A strict-correlation bound on the ground state of three electrons hopping on 11 sites in a row

A finite lattice model has three spin-½ electrons, at most two per site. The sites are at A 0, B 1, C 2, D 3, E 4, F 5, G 6, H 7, J 8, K 9, L 10. The Coulomb pair energy 60/r is rounded to w = 60, 30, 20, 15, 12, 10, 9, 8, 7, 6 at distances r = 1, 2, 3, 4, 5, 6, 7, 8, 9, 10. A pair on one site has w = 90. An attraction −w to each of D and H (−90 on the site itself) gives the rounded site energies v = A −29, B −40, C −72, D −105, E −80, F −60, G −80, H −105, J −72, K −40, L −29. With n_i counting the particles on site i, the Hamiltonian is Ĥ = T + Σ v_i n_i + W, where W is the total repulsion and T hops with amplitude −t = −5 along the bonds AB, BC, CD, DE, EF, FG, GH, HJ, JK, KL. E₀ is its lowest eigenvalue.

Bounds are rounded outwards (lower ones down, upper ones up). Gaps come from the printed numbers.

The pair energies are
   A  B  C  D  E  F  G  H  J  K  L
A 90 60 30 20 15 12 10  9  8  7  6
B    90 60 30 20 15 12 10  9  8  7
C       90 60 30 20 15 12 10  9  8
D          90 60 30 20 15 12 10  9
E             90 60 30 20 15 12 10
F                90 60 30 20 15 12
G                   90 60 30 20 15
H                      90 60 30 20
J                         90 60 30
K                            90 60
L                               90

Upper bounds. Without hopping, a best configuration (list of occupied sites) is ADH, with repulsion 20 + 9 + 15 = 44 and site energy −239, so E₀ ≤ −195. A trial vector from diagonalizing 605 states of least |S_z| gives E₀ ≤ −211.25, with ⟨n⟩ = A 0.004, B 0.03, C 0.21, D 0.98, E 0.22, F 0.09, G 0.22, H 0.98, J 0.21, K 0.03, L 0.004 (rounding makes them total 2.98). Gaps are relative to the 16.25 that hopping gains.

Lower bounds. For any potential u, Ĥ = (T + Σ (v_i + u_i) n_i) + (W − Σ u_i n_i). The first part describes free fermions, and is at least the sum of its lowest filled levels, which are rounded down here. The second is classical, and is at least its minimum over the 275 configurations.
1. Take u = 0. The filled levels sum to −2·106.71 − 106.67 = −320.09. The classical minimum is 30, at AFL. So E₀ ≥ −290.09 (gap 485%).
2. Take u = −v, which leaves bare hopping. The filled levels sum to −2·9.66 − 8.67 = −27.99. The classical minimum is 44 − 239 = −195, at ADH (tied with 12 others). So E₀ ≥ −222.99 (gap 72%).
3. Take the mean field of the trial occupations, Σ_{j≠i} w_ij ⟨n_j⟩ + 45⟨n_i⟩, rounded and shifted: u = (0, 19, 51, 51, 66, 54, 66, 51, 51, 19, 0). The filled levels sum to −2·55.37 − 55.35 = −166.09. The classical minimum is 55 − 168 = −113, at CEJ (tied with CGJ). So E₀ ≥ −279.09 (gap 417%).
4. Maximize over u, which is Kohn–Sham theory with the strictly correlated functional, and round: u = (0, 11, 40, 70, 48, 31, 48, 70, 40, 11, 0). The filled levels sum to −2·42.13 − 41.32 = −125.58. The classical minimum is 44 − 140 = −96, at ADH (tied with BDH, CEH, DFH, DGJ, DHK and DHL). So E₀ ≥ −221.58 (gap 64%).

Before u is rounded, mixtures of the free ground states and of the classical minima share one density, A 0.01, B 0.08, C 0.33, D 0.67, E 0.33, F 0.16, G 0.33, H 0.67, J 0.33, K 0.08, L 0.01 (uncertified). The determinant of the filled levels is itself a trial state, with energy at most −190.2, which is worse than not hopping at all. The gap of 10.33 has two sources: the trial vector lies 5.61 above step 4's sum of levels and 4.72 above its classical minimum. Eight of the vector's likeliest configurations are
configuration | repulsion W | Σu | W − Σu above its minimum | probability
DEH | 60 + 15 + 20 = 95 | 188 | 3 | 0.121
DGH | 20 + 15 + 60 = 95 | 188 | 3 | 0.121
DDH | 90 + 15 + 15 = 120 | 210 | 6 | 0.100
DHH | 15 + 15 + 90 = 120 | 210 | 6 | 0.100
CDH | 60 + 12 + 15 = 87 | 180 | 3 | 0.099
DHJ | 15 + 12 + 60 = 87 | 180 | 3 | 0.099
CEH | 30 + 12 + 20 = 62 | 158 | 0 | 0.077
DGJ | 20 + 12 + 30 = 62 | 158 | 0 | 0.077

Changing the hopping, with u optimized anew and each gap relative to that hopping's gain:
t | E₀ ≥, with u = 0 | E₀ ≥, best u | E₀ ≤ | gap
1 | −285.3 | −200.31 | −197.83 | 88%
3 | −286.9 | −210.93 | −204.16 | 74%
5 | −290.1 | −221.58 | −211.25 | 64%
10 | −303.5 | −248.10 | −231.47 | 46%
30 | −391.5 | −354.30 | −328.65 | 19%
100 | −765.7 | −736.65 | −707.64 | 5.7%